A one-dimensional cluster ABCD with contact forces

The real line holds one particle A of mass 5, one particle B of mass 2, one particle C of mass 4 and one particle D of mass 2. H = Σpᵢ²/2mᵢ + Σgᵢⱼδ(xᵢ − xⱼ) over six pairs (ħ = 1), where g(AB) = −3, g(AC) = −3, g(AD) = −3, g(BC) = 2, g(BD) = −3 and g(CD) = 0. Is ABCD stable, and where is the bottom E of its spectrum?

Decimal bounds, including those on the margin of stability, are rounded outwards (lower ones down, upper ones up). Percentages come from the printed bounds.

A pair of reduced mass μ has the cusp exp(−κ|x|), with κ = −μg: κ(AB) = 3 × 10/7 = 30/7, κ(AC) = 3 × 20/9 = 20/3, κ(AD) = 3 × 10/7 = 30/7, κ(BC) = −2 × 4/3 = −8/3, κ(BD) = 3 × 1 = 3 and κ(CD) = 0 × 4/3 = 0. So AB is bound at −½ × 30/7 × 3 = −45/7, AC is bound at −½ × 20/3 × 3 = −10, AD is bound at −½ × 30/7 × 3 = −45/7 and BD is bound at −½ × 3 × 3 = −9/2.

Hall–Post: the internal kinetic energy is the sum of the pairs' relative ones with weights (mᵢ + mⱼ)/13, and each weight divides that pair's energy. Dropping the BC repulsion leaves E ≥ −(45/7)/(7/13) − 10/(9/13) − (45/7)/(7/13) − (9/2)/(4/13) = −186797/3528 ≥ −52.9470.

Barta: E is at least the least Hψ/ψ of any positive ψ. The product ψ of the six cusps cancels every δ, and decays in each gap at the rate a = Σκ of the pairs spanning it. With vᵢ = −∂ᵢ ln ψ/mᵢ, the twelve orderings up to reflection have
ordering | a | v | Hψ/ψ = −Σ½mv² | probability, rounded to sum to 1
ABCD | 320/21, 79/7, 51/7 | −64/21, 83/42, 1, 51/14 | −37393/882 | 0.0226
ABDC | 320/21, 79/7, 4 | −64/21, 83/42, 51/14, 1 | −37393/882 | 0.0411
ACBD | 320/21, 124/21, 51/7 | −64/21, 7/3, −29/42, 51/14 | −42209/882 | 0.0431
ACDB | 320/21, 124/21, 97/21 | −64/21, 7/3, 9/14, 97/42 | −35153/882 | 0.0680
ADBC | 320/21, 293/21, 4 | −64/21, 9/14, 209/42, 1 | −44449/882 | 0.0333
ADCB | 320/21, 293/21, 97/21 | −64/21, 9/14, 7/3, 97/42 | −35153/882 | 0.0288
BACD | 97/21, 79/7, 51/7 | −97/42, −4/3, 1, 51/14 | −22093/882 | 0.0744
BADC | 97/21, 79/7, 4 | −97/42, −4/3, 51/14, 1 | −22093/882 | 0.1356
BCAD | 97/21, 293/21, 51/7 | −97/42, −7/3, 4/3, 51/14 | −29933/882 | 0.0602
BDAC | 97/21, 124/21, 4 | −97/42, −9/14, 8/21, 1 | −7153/882 | 0.2591
CABD | 4, 124/21, 51/7 | −1, −8/21, −29/42, 51/14 | −14209/882 | 0.1643
CBAD | 4, 293/21, 51/7 | −1, −209/42, 4/3, 51/14 | −39229/882 | 0.0695
The least value, in ADBC, proves E ≥ −44449/882 ≥ −50.3957. The probabilities go as 1/Πa, and averaging with their unrounded values gives E ≤ −25.4408.

The v need not be a gradient. Squaring ∂ᵢ + mᵢvᵢ proves E ≥ −max Σ½mv² whenever the separation speeds of two neighbours, before and after their exchange, add up to at least −2g: 6 for AB, 6 for AC, 6 for AD, −4 for BC, 6 for BD and 0 for CD. The optimum rounds to this, with v reversed and negated in mirror images.
ordering | v | Σ½mv²
ABCD | −2.46, 1.83, 0.54, 3.21 | 29.3652
ABDC | −2.42, 0.72, 3.56, 0.89 | 29.4172
ACBD | −2.34, 1.94, −0.77, 2.76 | 29.4267
ACDB | −2.54, 1.66, 0.29, 2.76 | 29.3419
ADBC | −2.26, 0.79, 3.95, 0.46 | 29.4188
ADCB | −2.63, 0.75, 2.12, 1.61 | 29.43565
BACD | −3.01, −1.3, 1.37, 3.51 | 29.359
BADC | −3.69, −0.83, 3.34, 1.2 | 29.37395
BCAD | −1.68, −2.29, 1.04, 3.66 | 29.4102
BDAC | −4.14, −1.4, 0.43, 2.23 | 29.50765
CABD | −2.15, −0.43, 1.05, 4.31 | 29.38585
CBAD | −0.54, −3.93, 0.59, 3.54 | 29.42995
In CBAD, for instance, CB has −3.39 − 0.61 = −4 with BCAD, BA has 4.52 + 1.48 = 6 with CABD and AD has 2.95 + 3.05 = 6 with CBDA. Hence E ≥ −29.50765.

For an upper bound, let the rate in a gap depend freely on the two groups that it separates: a = 13.9 for A–BCD, 6.1 for B–ACD, 5.7 for C–ABD, 7.4 for D–ABC, 11.8 for AB–CD, 8.1 for AC–BD and 13.2 for AD–BC.
ordering | probability | v | Σ½mv² | contacts Σga
ABCD | 0.0399 | −2.78, 1.05, 1.1, 3.7 | 36.53 | −41.7 + 23.6 = −18.1
ABDC | 0.0518 | −2.78, 1.05, 3.05, 1.425 | 33.79 | −41.7 − 35.4 = −77.1
ACBD | 0.0581 | −2.78, 1.45, 0.35, 3.7 | 37.34 | −41.7 + 16.2 − 22.2 = −47.7
ACDB | 0.0705 | −2.78, 1.45, 1, 3.05 | 33.83 | −41.7 − 18.3 = −60
ADBC | 0.0463 | −2.78, 0.35, 3.75, 1.425 | 37.57 | −41.7 − 39.6 + 11.4 = −69.9
ADCB | 0.0432 | −2.78, 0.35, 1.775, 3.05 | 35.05 | −41.7 + 12.2 = −29.5
BACD | 0.0908 | −3.05, −1.14, 1.1, 3.7 | 28.66 | −18.3 − 35.4 = −53.7
BADC | 0.1179 | −3.05, −1.14, 3.05, 1.425 | 25.92 | −18.3 − 35.4 = −53.7
BCAD | 0.0812 | −3.05, −1.775, 1.16, 3.7 | 32.66 | 12.2 − 39.6 − 22.2 = −49.6
BDAC | 0.1718 | −3.05, −1, 0.48, 1.425 | 14.94 | −18.3 − 24.3 − 17.1 = −59.7
CABD | 0.1416 | −1.425, −0.48, 0.35, 3.7 | 18.45 | −17.1 − 24.3 − 22.2 = −63.6
CBAD | 0.0869 | −1.425, −3.75, 1.16, 3.7 | 35.18 | 11.4 − 39.6 − 22.2 = −50.4
The unrounded entries give E ≤ −27.5438, and sums of 3, 8 and 24 such functions give −27.8291, −28.0553 and −28.1712 (0.81 s).

Against E ≤ −28.1712, relative gaps are 88% for Hall–Post, 79% for Barta and 4.4% for the unrounded v, whose bound is −29.4095 (20 ms). Dropping the BC repulsion lowers that to −34.204. Uncertified, the optimum's multipliers (and the trial state) give probability 0.117 (0.148) to BDAC, 0.112 (0.129) to CABD and 0.112 (0.114) to BADC, the trial state's three likeliest orderings, while ⟨δ⟩ is 4.97 (4.87) for AB, 5.91 (5.79) for AC, 5.39 (5.32) for AD, 1.44 (2.17) for BC, 4.28 (4.21) for BD and 2.56 (2.92) for CD.

The same bound on the fragments gives thresholds of at least −23.1547 for C + ABD, at least −16.9614 for B + ACD, −29/2 for AC + BD, at least −13.5897 for D + ABC, −45/7 for AB + CD, −45/7 for AD + BC and at least −4.5001 for A + BCD. So ABCD is stable, by at least 5.0165, or about 18% of |E|.